Quantum bond vibrations in a C₁₉H₁₃⁻ skeleton with three six-membered rings and one seven-membered ring

In a Su–Schrieffer–Heeger model without Coulomb terms, 20 π electrons in all, each of spin ½, move on 19 carbon atoms, bonded along 1–2–3–4–5–6–7–8–9–10–11–1, 3–9, 4–19–18–17–16–5, 6–15–14–13–12–7. The one-electron matrix h has −t on each of the 22 bonds, and each t is the coordinate of its own untruncated oscillator, with the potential (t − 1)²/κ and the quantum ω. In units of an unstrained bond's hopping, κ = 0.6 and ω = 0.2. Enclose the ground energy E, counted from the free oscillators' zero-point energy.

Bounds are rounded outwards (lower ones down, upper ones up), and both terms of a bond's energy are rounded so as to lower it. The tables' gaps come from the printed numbers.

At t = 1, det(x + h) = (x − 1)(x + 1)(x² − 2)(x⁷ + 2x⁶ − 7x⁵ − 13x⁴ + 13x³ + 21x² − 7x − 8)(x⁸ − 2x⁷ − 8x⁶ + 15x⁵ + 16x⁴ − 26x³ − 10x² + 11x + 1). The occupied Hückel levels are −2.491, −2.081, −1.972, −1.414, −1.326, −1.289, −1.000, −0.824, −0.719, 0.086, which before rounding give −26.061. A Lewis structure that doubles 2–3, 4–19, 5–16, 6–15, 7–12, 8–9, 10–11, 13–14, 17–18, at t = 1.6, gives E ≤ −9·2.6 = −23.4.

At any geometry the electrons' energy is at least −tr|X| + μ, with X = h − μ, and tr|X| ≤ tr(A + XA⁻¹X)/2 for every matrix A > 0. That is quadratic in the t's, so H lies above a set of softened harmonic oscillators. For μ = 0 and a diagonal A, each atom adds −A/2. A bond gains −ct², with c the mean of 1/A on its two atoms, and its ground energy is −c/(1 − κc) + (ω/2)(√(1 − κc) − 1).
A = 2.1, as in McClelland's bound, gives E ≥ −19·1.05 − 22(0.6667 + 0.0155) = −34.9584. Better, take A = 2 on the 13 atoms with two bonds and 2.4 on the six atoms with three bonds:
nine bonds of type 2–2: c = 1/2, 1 − κc = 7/10, energy −0.7143 − 0.0164
eight bonds of type 2–3: c = 11/24, 1 − κc = 29/40, energy −0.6322 − 0.0149
five bonds of type 3–3: c = 5/12, 1 − κc = 3/4, energy −0.5556 − 0.0134
So E ≥ −(13·2 + 6·2.4)/2 − 9·0.7307 − 8·0.6471 − 5·0.569 = −34.7981.

From above, relaxing the bonds to t = 1 + κp, with p the bond order, moves the levels to −3.31, −2.83, −2.71, −1.93, −1.80, −1.74, −1.36, −1.16, −1.04, 0.09, at an elastic cost of 4.755. From the unrounded levels, that determinant gives E ≤ −30.804, and mixing in states with one phonon and one electron–hole pair gives E ≤ −30.931 (30 ms). The unrounded levels' HOMO–LUMO gap goes from 0.525 to 0.804. The tables give upper minus lower bound relative to the upper bound's gain over Hückel, here 4.870. The choice A = |X|, with μ at the Fermi level, makes the inequality exact at one geometry. At the relaxed one its diagonal is 1.83, 1.82, 2.05, 2.08, 2.08, 2.05, 2.14, 1.60, 2.14, 1.78, 1.86, 1.78, 1.86, 1.83, 1.82, 1.82, 1.85, 1.85, 1.82. The first two rows are worked above, and each later bound is a separate certificate with a full matrix A.
A | E ≥ | gap
a number | −34.9584 | 83%
by number of bonds | −34.7981 | 79%
|X| with every t ≈ 1.36 | −31.542 | 13%
|X| at the relaxed geometry | −31.417 | 10%
optimized (30 ms) | −31.375 | 9.1%

At the relaxed geometry the comparison potential touches the true one and is convex, so for classical nuclei that geometry is the global minimum (to 10⁻⁶ in energy). The optimized A leaves frequencies of 0.59 to 0.86 times ω. Against the determinant it loses 0.571, 5.2% of that in the potential's minimum and 94.8% in zero-point energy, while the phonon admixture gains 0.127. Uncertified:
bonds | Hückel p | relaxed t | mean t in the lower bound
1–2, 14–15 | 0.64 | 1.38 | 1.39
1–11, 13–14 | 0.65 | 1.39 | 1.37
2–3, 6–15 | 0.65 | 1.40 | 1.38
3–4, 5–6 | 0.37 | 1.20 | 1.22
3–9, 6–7 | 0.52 | 1.31 | 1.30
4–5 | 0.57 | 1.35 | 1.33
4–19, 5–16 | 0.63 | 1.39 | 1.37
7–8, 8–9 | 0.53 | 1.32 | 1.32
7–12, 9–10 | 0.57 | 1.34 | 1.33
10–11, 12–13 | 0.68 | 1.41 | 1.41
16–17, 18–19 | 0.65 | 1.39 | 1.39
17–18 | 0.67 | 1.40 | 1.39

one change | range of relaxed t | E ≥, relaxed A | E ≥, optimized A | E ≤ | gap
ω = 0.03 | as above | −30.896 | −30.895 | −30.825 | 1.5%
ω = 0.3 | as above | −31.723 | −31.640 | −30.985 | 13%
ω = 0.5 | as above | −32.335 | −32.143 | −31.080 | 21%
ω = 1 | as above | −33.866 | −33.299 | −31.265 | 39%
κ = 0.1 | 1.04 to 1.07 | −26.968 | −26.966 | −26.877 | 11%
κ = 0.2 | 1.07 to 1.14 | −27.868 | −27.860 | −27.691 | 10%
κ = 0.3 | 1.11 to 1.21 | −28.761 | −28.747 | −28.503 | 10%
κ = 1.2 | 1.35 to 1.83 | unstable | −36.553 | −35.769 | 8.1%
κ = 1.5 | 1.42 to 2.05 | unstable | −39.127 | −38.185 | 7.8%